Which operators carry a lower bound: 7 electrons in 5 orbitals of Cl···Cl···SCH₃ with Cl1 2.73 Å from Cl2 and 2.30 Å from S

The reacting complex Cl···Cl···SCH₃, with Cl1 2.73 Å from Cl2 and 2.30 Å from S, in a straight line. Its heavy atoms lie in the xy plane. We keep 7 electrons in 5 localized ROHF/6-31G* orbitals of the doublet, and freeze the other 52. Filled in the mean field: 1 = s(Cl2), 2 = σ(Cl1–S), 3 = pz(Cl2). Half filled: 4 = p(Cl2). Empty: 5 = σ*(Cl1–S).

Let a_p and b_p remove an up and a down electron from orbital p, and E_pq = a_p†a_q + b_p†b_q. Then H = Σ h_pq E_pq + ½ Σ (pq|rs) (E_pq E_rs − δ_qr E_ps) is defined by these rounded integrals, with h_pq = h_qp and (pq|rs) = (qp|rs) = (rs|pq). Any others are set to zero. That can drop small repulsion integrals, apart from their mean field, which we add to h. With that and the rounding, this H is only a model of the active space. Energies are in millihartree.
h11 = −3381, h22 = −1891, h33 = −2721, h44 = −2718, h55 = −1368, h12 = 58, h14 = −47, h15 = −57, h24 = 187, h25 = −209, h45 = −143
(11|11) = 582, (11|22) = 163, (11|33) = 531, (11|44) = 527, (11|55) = 146, (22|22) = 474, (22|33) = 159, (22|44) = 178, (22|55) = 399, (33|33) = 531, (33|44) = 468, (33|55) = 142, (44|44) = 520, (44|55) = 160, (55|55) = 401
(12|12) = 2, (13|13) = 116, (14|14) = 114, (15|15) = 2, (24|24) = 13, (25|25) = 112, (34|34) = 29, (45|45) = 11
(11|12) = −8, (11|14) = −2, (11|15) = 16, (11|24) = −51, (11|25) = 31, (11|45) = 49, (22|12) = 5, (22|14) = 27, (22|24) = 35, (22|25) = 48, (22|45) = −16, (33|12) = −7, (33|15) = 15, (33|24) = −44, (33|25) = 30, (33|45) = 42, (44|12) = −9, (44|14) = −2, (44|15) = 13, (44|24) = −49, (44|25) = 32, (44|45) = 46, (55|12) = 5, (55|14) = 22, (55|15) = −3, (55|24) = 34, (55|25) = −16, (55|45) = −26
(12|14) = −14, (12|15) = −2, (12|24) = 3, (12|25) = −3, (12|45) = −2, (13|35) = 4, (14|15) = 13, (14|24) = −4, (14|25) = 9, (15|24) = −3, (15|25) = 4, (15|45) = 3, (23|34) = −4, (24|25) = −9, (24|45) = −10, (25|45) = 20, (34|35) = 3

E₀ is the lowest energy of this finite-basis H for 7 electrons with total spin 1/2. ⟨H⟩ is linear in the moments γ_pq = ⟨E_pq⟩ and Γ(pq|rs) = ⟨E_pq E_rs⟩ − δ_qr γ_ps, the spin-free one- and two-electron reduced density matrices (RDMs). As H is real, we can take the state to be real, with γ_pq = γ_qp and Γ(pq|rs) = Γ(rs|pq) = Γ(qp|sr). Minimizing ⟨H⟩ over all values of the moments that meet a chosen set of necessary conditions is a semidefinite program, and gives a lower bound (the variational 2-RDM method, or bootstrap).

Our operators are the excitations E_pq, the triplet excitations M_pq = √6 b_p†a_q, the singlet pairs S_pq = b_q a_p + b_p a_q, the triplet pairs T_pq = √6 a_q a_p, the hole pairs S† and T†, and c_p = √2 a_p and c†. The square roots only clear fractions. Averaging a state over all directions of its spin leaves γ and Γ unchanged, so we always do so, for trial states too. Then γ and Γ determine the averages of our operators' products. Normal ordering gives
⟨M_pq†M_rs⟩ = 3δ_pr γ_qs − Γ(qp|rs) − 2Γ(qs|rp)
⟨S_pq†S_rs⟩ = Γ(pr|qs) + Γ(ps|qr)
⟨T_pq†T_rs⟩ = Γ(pr|qs) − Γ(ps|qr)
For holes, add 2δ_pq w_rs + 2δ_rs w_pq − δ_ps w_rq − δ_rq w_ps to each Γ(pq|rs), where w = δ − γ.

The N-representability conditions that we impose are:
- Sum rules, two for the number of electrons and one for the total spin: Σ γ_pp = 7, Σ_r Γ(pq|rr) = 6γ_pq and Σ Γ(pq|qp) = −12.
- Box bounds: 0 ≤ γ_pp ≤ 2, 0 ≤ Γ(pp|qq) ≤ 4, and any other γ is within ±1 and Γ within ±2.
- ⟨A†A⟩ ≥ 0 for each single operator A above.
- The square O†O has ⟨O†O⟩ ≥ 0 for every real combination O of the operators in a chosen basis, so that their moment matrix ⟨A†B⟩ is positive semidefinite. It has a block for each type of operator, and the constant 1 counts as type E. Complete blocks give the P (S, T), Q (S†, T†) and G (E, M) conditions.

This H is small enough to diagonalize, so we do that first. To make a trial state, we take the main kets of the exact lowest state, and optimize and round their amplitudes. This trial state, which we don't normalize, gives an upper bound. In its kets, pq creates the singlet pair a_p†b_q† + a_q†b_p†, pp creates a_p†b_p†, and a lone p creates a_p†.
ψ = 200|11 22 33 4⟩ − 29|11 33 55 4⟩ + 8|11 24 33 5⟩ + 7|11 33 55 2⟩ − 3|11 22 33 5⟩ − 3|11 33 44 5⟩ + 2|22 33 44 5⟩ + 2|25 33 44 1⟩ + |12 33 55 4⟩
Its energy is U ≈ −11768.897, and its correlation energy, counted from its first ket, is 17.9. The orbitals hold 2.00, 1.95, 2.00, 1.00 and 0.05 electrons. By the gap we mean U minus the lower bound, and by a gain or loss a rise or fall of the lower bound. We also use E₀ to judge our progress and decide when to stop.

We start with all 111 operators in the basis. The bound is then −11769.365, and the gap is 0.468. Adding the T1 and T2 conditions as well, ⟨O†O + OO†⟩ ≥ 0 for every cubic O, would leave 0.090. The question is which of our operators the bound needs, if we let the gap grow to a limit of about 1.6. Choices are made before rounding, and ties or very near ties are broken arbitrarily. Gains, losses and computed bounds follow from the rounded gaps, so a very small gain or loss shows as zero. Moments, matrix entries, weights and other diagnostics are each rounded from unrounded values, so they can disagree in the last digits, or show as zero when small. Numbers are computed in floating point unless they are called proved. Proved bounds are rounded outwards, and the windows between them come from the printed numbers, as do percentages. By the minimizer we mean the optimal moments, taken near their analytic centre if they aren't unique.

Leaving aside the smallest blocks:
block | operators | gap without it | gap with no other block
E | 26 | 2.721 | 43.5
M | 25 | 1.972 | 298.3
S | 15 | 0.814 | 1441
S† | 15 | 23.16 | 1042
T | 10 | 0.468 | 3799
T† | 10 | 0.532 | 3519

The dual solution is a certificate: it writes ⟨H⟩ as the bound plus nonnegative terms, such as weighted squares. A term's slack is its value in ψ, so the slacks add up to the gap and show where the bound, or ψ, falls short. In a tight certificate, an operator's square can therefore have a large weight only if the operator nearly annihilates ψ. A certificate's split into squares isn't unique, so squares that we quote in different places can come from different splits.

These are some of the certificate's main squares:
weight | operator | slack
247 | E22 + E55 + 0.31 E11 − 2.54 + … | 0.078
122 | S15† − 0.33 S25† − 0.2 S22† − 0.13 S24† + … | 0.029
102 | M25 + 0.16 M11 − 0.15 M52 − 0.08 M15 + … | 0.082
59 | S25 − 0.46 S55 + 0.26 S45 − 0.07 S44 + … | 0.035
47 | S12† − 0.28 S22† − 0.05 S44† + 0.04 S33† + … | 0.002
44 | E15 + 0.96 E12 + 0.94 E25 + 0.69 E14 + … | 0.023
The sum E22 + E55 counts the electrons in σ(Cl1–S) and σ*(Cl1–S) together, and that number fluctuates much less than its parts: its variance is 0.0018 in ψ, against 0.085 for E22 alone.
Since S15† puts an electron into the nearly full s(Cl2), it nearly annihilates ψ, and its square averages to only 0.0002 there.
To see why M25 and M52 go together, note that M25|11 33 55 4⟩ = −M52|11 22 33 4⟩. These kets have amplitudes −29 and 200 in ψ, so they cancel in M25 − 0.14 M52. Its square averages to 0.0093 in ψ, against 0.13 for M25 alone.

We first remove the whole of blocks T, c and c†, which leaves a gap of 0.468. We then try removing each operator in turn, and drop E13, E23, E31, E32, E33, E34, E35, E43, E53, M13, M23, M24, M31, M32, M34, M35, M43, M53, S11, S12, S13, S14, S23, S33, S34 and S35, which add little. That leaves a gap of 0.475. From here we remove one operator at a time. Removing an operator is like adding an infinite ε to its diagonal entry in the moment matrix. As ε grows, the bound falls at the rate Z, the operator's diagonal entry in the certificate's Gram matrix. But Z shrinks as other operators take over, at first over the range r = −Z/(dZ/dε). So Zr is a rough guide to the loss. It is usually too low, and far too low if the others can't take over fully. One extra solve gives Z and r for every operator, from the interior-point solver's Hessian on the central path at a barrier weight of gap/200. The first time, we try every removal by solving again. After that we try the four with the least Zr, five at random, and those that lost least when last tried. We take the one that loses least, and the tables show it with a random sample of the others that we tried.

Next we remove these, with the gap after each: M12 → 0.477; M22 → 0.478; M21 → 0.480; M11 → 0.481.

With 61 operators left, the gap is 0.481. We try 11 removals, and show 5.
operator | Z | r | Zr | loss
M45 | 0.11 | 0.043 | 0.005 | 0.040
S44 | 0.43 | 0.12 | 0.052 | 0.336
S35† | 1.0 | 0.0048 | 0.005 | 0.023
S55† | 0.15 | 0.14 | 0.021 | 0.061
T25† | 2.1 | 0.0025 | 0.005 | 0.004
We remove T25†, which puts a triplet pair into σ(Cl1–S) and σ*(Cl1–S).
The new minimizer has γ44 = 1.004 (0.999 in ψ). For A = T14† and B = T25†,
⟨A†A⟩ = 6 − 3γ11 − 3γ44 + Γ(11|44) − Γ(14|41) = 0.00013
⟨A†B⟩ = Γ(12|45) − Γ(15|42) = 0.00105, ⟨B†B⟩ = 6 − 3γ22 − 3γ55 + Γ(22|55) − Γ(25|52) = 0.0040
So O = A − 0.3B has ⟨O†O⟩ = −0.00014, against 0.00042 in ψ.

With 60 operators left, the gap is 0.485. We try 10 removals, and show 7.
operator | Z | r | Zr | loss
E11 | 33 | 0.00062 | 0.020 | 0.030
M41 | 0.0093 | 0.91 | 0.008 | 0.008
S15 | 0.15 | 0.030 | 0.005 | 0.007
S25 | 33 | 0.0014 | 0.046 | 0.094
S35† | 1.0 | 0.0044 | 0.004 | 0.021
T23† | 1.5 | 0.010 | 0.015 | 0.004
T35† | 0.22 | 0.029 | 0.006 | 0.008
We remove T23†, which puts a triplet pair into σ(Cl1–S) and pz(Cl2). That makes E22 matter more: its loss rises from 5.61 to 27.32.
The new minimizer has γ44 = 1.005 (0.999 in ψ) and γ24 = −0.014 (−0.007 in ψ; coefficient 374 in ⟨H⟩, counting every term with this moment). For A = T34†, B = T23† and C = T35†,
⟨A†A⟩ = 6 − 3γ33 − 3γ44 + Γ(33|44) − Γ(34|43) = 0.0013
⟨A†B⟩ = 3γ24 + Γ(23|34) − Γ(24|33) = −0.0051, ⟨B†B⟩ = 6 − 3γ22 − 3γ33 + Γ(22|33) − Γ(23|32) = 0.013
⟨A†C⟩ = −3γ45 + Γ(33|45) − Γ(34|53) = 0.0037, ⟨B†C⟩ = 3γ25 + Γ(23|35) − Γ(25|33) = 0.000, ⟨C†C⟩ = 6 − 3γ33 − 3γ55 + Γ(33|55) − Γ(35|53) = 0.010
So O = A + 0.4B − 0.3C has ⟨O†O⟩ = −0.0020, against 0 in ψ.

With 59 operators left, the gap is 0.489. We try 13 removals, and show 8.
operator | Z | r | Zr | loss
E25 | 50 | 0.0026 | 0.13 | 0.857
M45 | 0.13 | 0.042 | 0.005 | 0.045
M55 | 9.4 | 0.015 | 0.14 | 0.086
S15 | 0.16 | 0.030 | 0.005 | 0.007
S55 | 13 | 0.0072 | 0.094 | 0.425
S35† | 1.1 | 0.0059 | 0.006 | 0.030
S45† | 0.23 | 0.90 | 0.21 | 12.19
T13† | 135 | 0.00044 | 0.059 | 0.029
We remove S15, which takes a singlet pair from s(Cl2) and σ*(Cl1–S).

With 58 operators left, the gap is 0.496. We try 10 removals, and show 7.
operator | Z | r | Zr | loss
M41 | 0.0094 | 1.1 | 0.010 | 0.013
M45 | 0.13 | 0.042 | 0.005 | 0.044
S13† | 176 | 0.000074 | 0.013 | 0.038
S23† | 3.6 | 0.0019 | 0.007 | 3.02
S33† | 41 | 0.0051 | 0.21 | 334
T34† | 10 | 0.0034 | 0.034 | 0.037
T35† | 0.29 | 0.020 | 0.006 | 0.008
We remove T35†, which puts a triplet pair into pz(Cl2) and σ*(Cl1–S).
The new minimizer has γ45 = −0.027 (−0.018 in ψ; coefficient −286 in ⟨H⟩) and γ44 = 1.006 (0.999 in ψ). For A = T34† and B = T35†,
⟨A†A⟩ = 6 − 3γ33 − 3γ44 + Γ(33|44) − Γ(34|43) = 0
⟨A†B⟩ = −3γ45 + Γ(33|45) − Γ(34|53) = 0.0088, ⟨B†B⟩ = 6 − 3γ33 − 3γ55 + Γ(33|55) − Γ(35|53) = 0.012
So O = A − 0.5B has ⟨O†O⟩ = −0.0058, against 0 in ψ.

With 57 operators left, the gap is 0.504. We try 12 removals, and show 7.
operator | Z | r | Zr | loss
M25 | 96 | 0.058 | 5.6 | 1.472
M33 | 0.24 | 0.063 | 0.015 | 0.020
M41 | 0.0083 | 1.1 | 0.009 | 0.011
M45 | 0.12 | 0.042 | 0.005 | 0.039
S25 | 43 | 0.0023 | 0.10 | 0.129
S14† | 231 | 0.0011 | 0.25 | 0.084
S23† | 3.4 | 0.0021 | 0.007 | 3.12
We remove M41, which moves an electron from s(Cl2) to p(Cl2) and flips its spin.
The new minimizer has Γ(11|55) = 0.0955 (0.0941 in ψ). For A = M15, B = M25, C = M41 and D = M42,
⟨A†A⟩ = 3γ55 − 2Γ(11|55) − Γ(15|51) = 0.001096
⟨A†B⟩ = −2Γ(12|55) − Γ(15|52) = 0.00744, ⟨B†B⟩ = 3γ55 − 2Γ(22|55) − Γ(25|52) = 0.135
⟨A†C⟩ = −3Γ(14|15) = 0.0351, ⟨B†C⟩ = −Γ(14|25) − 2Γ(15|24) = −0.010, ⟨C†C⟩ = 3γ11 − 2Γ(11|44) − Γ(14|41) = 2.98
⟨A†D⟩ = −2Γ(14|25) − Γ(15|24) = 0.0305, ⟨B†D⟩ = −3Γ(24|25) = −0.013, ⟨C†D⟩ = 3γ12 − 2Γ(12|44) − Γ(14|42) = 0.00, ⟨D†D⟩ = 3γ22 − 2Γ(22|44) − Γ(24|42) = 2.92
So O = A − 0.06B − 0.01C − 0.01D has ⟨O†O⟩ = −0.000060, against 0.00012 in ψ.

With 56 operators left, the gap is 0.515. We try 12 removals, and show 5.
operator | Z | r | Zr | loss
E21 | 0.72 | 0.027 | 0.019 | 0.028
M14 | 3.3 | 0.0025 | 0.008 | 0.019
S23† | 3.4 | 0.0021 | 0.007 | 3.12
T12† | 100 | 0.0018 | 0.18 | 0.055
T34† | 11 | 0.0033 | 0.036 | 0.044
We remove M14, which moves an electron from p(Cl2) to s(Cl2) and flips its spin.
The new minimizer has Γ(11|44) = 2.012 (1.997 in ψ). For A = M14, B = M55 and C = M25,
⟨A†A⟩ = 3γ44 − 2Γ(11|44) − Γ(14|41) = 0.0017
⟨A†B⟩ = −Γ(14|55) − 2Γ(15|54) = −0.0053, ⟨B†B⟩ = 3γ55 − 3Γ(55|55) = 0.0061
⟨A†C⟩ = −2Γ(12|54) − Γ(14|52) = −0.002, ⟨B†C⟩ = −3Γ(25|55) = −0.020, ⟨C†C⟩ = 3γ55 − 2Γ(22|55) − Γ(25|52) = 0.14
So O = A + 0.9B + 0.1C has ⟨O†O⟩ = −0.0055, against 0.0065 in ψ.

With 55 operators left, the gap is 0.534. We try 10 removals, and show 7.
operator | Z | r | Zr | loss
E51 | 0.018 | 1.2 | 0.022 | 0.033
M15 | 10 | 0.00046 | 0.005 | 0.019
M45 | 0.17 | 0.035 | 0.006 | 0.036
S45 | 2.7 | 0.021 | 0.057 | 0.127
S23† | 3.6 | 0.0022 | 0.008 | 3.13
S35† | 1.2 | 0.0080 | 0.010 | 0.103
T24† | 1.4 | 0.053 | 0.074 | 0.085
We remove M15, which moves an electron from σ*(Cl1–S) to s(Cl2) and flips its spin.
The new minimizer has Γ(15|55) = 0.0019 (0.0002 in ψ; coefficient −6 in ⟨H⟩) and Γ(55|55) = 0.0464 (0.0435 in ψ). For A = M15 and B = M55,
⟨A†A⟩ = 3γ55 − 2Γ(11|55) − Γ(15|51) = 0.0011
⟨A†B⟩ = −3Γ(15|55) = −0.0058, ⟨B†B⟩ = 3γ55 − 3Γ(55|55) = 0.006
So O = A + 0.7B has ⟨O†O⟩ = −0.0041, against 0.0056 in ψ.

Next we remove these, with the gap after each: M33 → 0.572; M45 → 0.589.

With 52 operators left, the gap is 0.589. We try 10 removals, and show 8.
operator | Z | r | Zr | loss
E11 | 25 | 0.00072 | 0.018 | 0.034
E42 | 0.065 | 0.91 | 0.059 | 0.134
E51 | 0.017 | 1.3 | 0.022 | 0.033
M51 | 0.0037 | 5.8 | 0.021 | 0.032
S24 | 0.085 | 0.32 | 0.027 | 0.024
S11† | 200 | 0.0050 | 1.0 | 239.3
S35† | 2.0 | 0.0060 | 0.012 | 28.24
T12† | 115 | 0.0037 | 0.43 | 0.120
We remove S24, which takes a singlet pair from σ(Cl1–S) and p(Cl2).
The new minimizer has Γ(45|45) = −0.009 (0.000 in ψ; coefficient 11 in ⟨H⟩). For A = S55, B = S44, C = S22 and D = S24,
⟨A†A⟩ = 2Γ(55|55) = 0.0935
⟨A†B⟩ = 2Γ(45|45) = −0.0189, ⟨B†B⟩ = 2Γ(44|44) = 0.043
⟨A†C⟩ = 2Γ(25|25) = −0.568, ⟨B†C⟩ = 2Γ(24|24) = 0.002, ⟨C†C⟩ = 2Γ(22|22) = 3.90
⟨A†D⟩ = 2Γ(25|45) = −0.082, ⟨B†D⟩ = 2Γ(24|44) = −0.015, ⟨C†D⟩ = 2Γ(22|24) = −0.02, ⟨D†D⟩ = Γ(22|44) + Γ(24|42) = 0.99
So O = A + 0.4B + 0.15C + 0.1D has ⟨O†O⟩ = −0.0055, against 0.0014 in ψ.

Next we remove E11, which leaves a gap of 0.643.

With 50 operators left, the gap is 0.643. We try 11 removals, and show 8.
operator | Z | r | Zr | loss
E12 | 41 | 0.00063 | 0.026 | 0.043
E15 | 54 | 0.00090 | 0.049 | 0.191
E41 | 0.054 | 0.52 | 0.028 | 0.042
E51 | 0.018 | 1.3 | 0.023 | 0.038
E52 | 1.2 | 0.17 | 0.20 | 0.934
M51 | 0.0032 | 5.6 | 0.018 | 0.026
S13† | 162 | 0.00013 | 0.021 | 16.13
S35† | 2.0 | 0.0063 | 0.013 | 28.25
We remove M51, which moves an electron from s(Cl2) to σ*(Cl1–S) and flips its spin.
The new minimizer has Γ(55|55) = 0.0467 (0.0435 in ψ). For A = M55, B = M54, C = M52 and D = M51,
⟨A†A⟩ = 3γ55 − 3Γ(55|55) = 0.004179
⟨A†B⟩ = 3γ45 − 3Γ(45|55) = −0.07453, ⟨B†B⟩ = 3γ44 − 2Γ(44|55) − Γ(45|54) = 2.945
⟨A†C⟩ = 3γ25 − 3Γ(25|55) = −0.11516, ⟨B†C⟩ = 3γ24 − 2Γ(24|55) − Γ(25|54) = −0.025, ⟨C†C⟩ = 3γ22 − 2Γ(22|55) − Γ(25|52) = 5.852
⟨A†D⟩ = 3γ15 − 3Γ(15|55) = −0.0175, ⟨B†D⟩ = 3γ14 − 2Γ(14|55) − Γ(15|54) = 0.00, ⟨C†D⟩ = 3γ12 − 2Γ(12|55) − Γ(15|52) = 0.00, ⟨D†D⟩ = 3γ11 − 2Γ(11|55) − Γ(15|51) = 5.85
So O = A + 0.025B + 0.02C + 0.003D has ⟨O†O⟩ = −0.000050, against 0.0089 in ψ.

Next we remove E12, which leaves a gap of 0.712.

With 48 operators left, the gap is 0.712. We try 17 removals, and show 7.
operator | Z | r | Zr | loss
E22 | 231 | 0.023 | 5.3 | 79.7
E41 | 0.044 | 0.52 | 0.023 | 0.033
S22† | 14 | 0.011 | 0.15 | 6.35
S23† | 4.1 | 0.0026 | 0.011 | 15.97
S35† | 2.0 | 0.0067 | 0.013 | 28.24
T15† | 119 | 0.0025 | 0.30 | 1.631
T34† | 17 | 0.0056 | 0.10 | 0.105
We remove E41, which moves an electron from s(Cl2) to p(Cl2).

With 47 operators left, the gap is 0.745. We try 17 removals, and show 8.
operator | Z | r | Zr | loss
E21 | 1.4 | 0.043 | 0.060 | 0.157
E51 | 0.027 | 1.4 | 0.038 | 0.061
M55 | 5.0 | 0.012 | 0.060 | 0.093
S12† | 108 | 0.0035 | 0.38 | 104.5
S15† | 92 | 0.0040 | 0.37 | 36.8
T13† | 128 | 0.0020 | 0.26 | 0.111
T14† | 129 | 0.0019 | 0.25 | 12.10
T34† | 18 | 0.0055 | 0.10 | 0.111
We remove E51, which moves an electron from s(Cl2) to σ*(Cl1–S).

With 46 operators left, the gap is 0.806. We try 14 removals, and show 6.
operator | Z | r | Zr | loss
1 | 851 | 0.0039 | 3.3 | 19.25
M52 | 2.2 | 3.8 | 8.4 | 2.041
S45 | 1.9 | 0.036 | 0.068 | 0.096
S13† | 177 | 0.00016 | 0.028 | 16.19
S35† | 1.8 | 0.0084 | 0.015 | 28.22
T34† | 17 | 0.0055 | 0.094 | 0.128
We remove S45, which takes a singlet pair from p(Cl2) and σ*(Cl1–S). That makes the constant matter more: its loss rises from 19.25 to 36.0.
The new minimizer has Γ(24|55) = −0.023 (−0.012 in ψ; coefficient 68 in ⟨H⟩), Γ(45|54) = −0.041 (−0.023 in ψ; coefficient 11 in ⟨H⟩), Γ(22|55) = 0.006, Γ(25|52) = −0.003, Γ(25|54) = 0.007 and Γ(44|55) = 0.049. For O = S25 + 0.9 S45,
⟨O†O⟩ = [Γ(22|55) + Γ(25|52)] + 0.81[Γ(44|55) + Γ(45|54)] + 1.8[Γ(24|55) + Γ(25|54)] = 0.0030 + 0.0065 − 0.0288 = −0.0193, against 0.011 in ψ.

Next we remove S25, which leaves a gap of 0.953.

With 44 operators left, the gap is 0.953. We try 11 removals, and show 8.
operator | Z | r | Zr | loss
M42 | 0.011 | 4.1 | 0.045 | 0.096
M55 | 11 | 0.044 | 0.48 | 0.077
S13† | 177 | 0.00019 | 0.034 | 16.19
S15† | 93 | 0.0038 | 0.35 | 40.5
S24† | 3.0 | 0.055 | 0.17 | 16.82
T12† | 111 | 0.011 | 1.2 | 23.78
T13† | 125 | 0.0019 | 0.24 | 0.127
T14† | 114 | 0.0013 | 0.15 | 12.04
We remove M55, which flips the spin in σ*(Cl1–S).
The new minimizer has Γ(55|55) = 0.049 (0.043 in ψ). For A = M55 and B = M54,
⟨A†A⟩ = 3γ55 − 3Γ(55|55) = 0
⟨A†B⟩ = 3γ45 − 3Γ(45|55) = −0.108, ⟨B†B⟩ = 3γ44 − 2Γ(44|55) − Γ(45|54) = 2.96
So O = A + 0.04B has ⟨O†O⟩ = −0.0039, against 0.013 in ψ.

With 43 operators left, the gap is 1.030. We try 12 removals, and show 8.
operator | Z | r | Zr | loss
M42 | 0.010 | 4.1 | 0.041 | 0.087
S44 | 0.80 | 0.22 | 0.18 | 0.405
S11† | 175 | 0.020 | 3.5 | 544
S13† | 177 | 0.00020 | 0.035 | 16.20
S23† | 5.2 | 0.0027 | 0.014 | 15.93
T13† | 123 | 0.0015 | 0.18 | 0.135
T14† | 115 | 0.0014 | 0.16 | 12.03
T34† | 18 | 0.0060 | 0.11 | 0.135
We remove M42, which moves an electron from σ(Cl1–S) to p(Cl2) and flips its spin.

Next we remove these, with the gap after each: T13† → 1.235; T34† → 1.235.

With 40 operators left, the gap is 1.235. We try 13 removals, and show 6.
operator | Z | r | Zr | loss
1 | 999 | 0.0064 | 6.4 | 57.5
E54 | 0.24 | 0.71 | 0.17 | 0.318
S11† | 150 | 0.015 | 2.3 | 552
S23† | 5.1 | 0.0033 | 0.017 | 15.95
S34† | 26 | 0.0011 | 0.029 | 28.12
T45† | 0.034 | 2.3 | 0.078 | 0.140
We remove T45†, which puts a triplet pair into p(Cl2) and σ*(Cl1–S).
The new minimizer has this moment matrix. For A = T12† and B = T45†,
⟨A†A⟩ = 6 − 3γ11 − 3γ22 + Γ(11|22) − Γ(12|21) = 0.0001
⟨A†B⟩ = Γ(14|25) − Γ(15|24) = −0.076, ⟨B†B⟩ = 6 − 3γ44 − 3γ55 + Γ(44|55) − Γ(45|54) = 2.92
So O = A + 0.03B has ⟨O†O⟩ = −0.0018, against 0.0012 in ψ.

With 39 operators left, the gap is 1.375. We try 11 removals, and show 8.
operator | Z | r | Zr | loss
E24 | 22 | 0.35 | 7.7 | 43.0
E54 | 0.23 | 0.68 | 0.16 | 0.305
M54 | 0.18 | 4.7 | 0.85 | 1.054
S22 | 0.13 | 0.80 | 0.10 | 0.198
S12† | 81 | 0.0032 | 0.26 | 107.9
S13† | 119 | 0.00015 | 0.018 | 16.08
S34† | 28 | 0.0011 | 0.031 | 28.11
T24† | 2.4 | 0.073 | 0.18 | 0.214
We remove S22, which takes a singlet pair from σ(Cl1–S).
The new minimizer has Γ(45|45) = −0.050 (0.00 in ψ; coefficient 11 in ⟨H⟩), Γ(22|22) = 1.95, Γ(24|24) = 0.01, Γ(25|25) = −0.29, Γ(44|44) = 0.05 and Γ(55|55) = 0.049. For O = S55 + 0.6 S44 + 0.1 S22,
⟨O†O⟩ = 2Γ(55|55) + 0.72Γ(44|44) + 0.02Γ(22|22) + 2.4Γ(45|45) + 0.4Γ(25|25) + 0.24Γ(24|24) = 0.098 + 0.036 + 0.039 − 0.120 − 0.116 + 0.002 = −0.061, against 0.014 in ψ.

Every removal that we try now would take the gap past our limit, so we stop. A check of all the removals shows that the cheapest, of S44, would raise it to 1.744. We end with these 38 operators, for which the bound is −11770.470 and the gap is 1.573:
Complete blocks: S†
Block E: 1, E14, E15, E21, E22, E24, E25, E42, E44, E45, E52, E54, E55
Block M: M25, M44, M52, M54
Block S: S44, S55
Block T†: T12†, T14†, T15†, T24†

Losses don't add. Two operators that can stand in for each other lose more together than the sum, and two that need each other lose less. We try a random 40 of the 471 pairs that share an orbital or a block. These are the three that lose most relative to the sum, the two that lose least, and two more at random:
A | B | without A | without B | without both
E15 | T14† | 27.77 | 11.93 | 65.1
E21 | E42 | 0.663 | 0.733 | 1.107
E21 | T24† | 0.663 | 0.249 | 74.2
E42 | S22† | 0.733 | 8.02 | 46.6
E42 | S24† | 0.733 | 16.93 | 18.49
E44 | S24† | 4.89 | 16.93 | 57.3
S13† | S35† | 16.06 | 28.28 | 28.28

The sum-of-squares certificate for the conditions that we chose, rounded to rational numbers and verified in exact arithmetic, proves E₀ ≥ −11770.470. These are some of its main squares:
weight | operator | slack
289 | E55 + 0.96 E22 + 0.26 E24 − 1.89 + … | 0.24
147 | S11† + 0.2 S33† + 0.19 S44† − 0.07 S24† + … | 0.10
128 | E14 + 0.37 E15 + 0.34 E25 − 0.1 E24 + … | 0.11
114 | S25† + 0.26 S22† − 0.17 S15† + 0.05 S24† + … | 0.11
87 | M25 − 0.15 M52 + 0.05 M44 − 0.04 M54 | 0.15
74 | E25 + 0.16 E45 + 0.15 E52 − 0.1 + … | 0.12
The sum E22 + E55 counts the electrons in σ(Cl1–S) and σ*(Cl1–S) together, and that number fluctuates much less than its parts: its variance is 0.0018 in ψ, against 0.089 for E55 alone.

With the trial state, we have proved −11770.470 ≤ E₀ ≤ −11768.897, a window of 1.573, or 8.8% of ψ's correlation energy. Our earlier diagonalization gave E₀ ≈ −11768.985, so the lower bound is off by 1.485 and the upper by 0.088.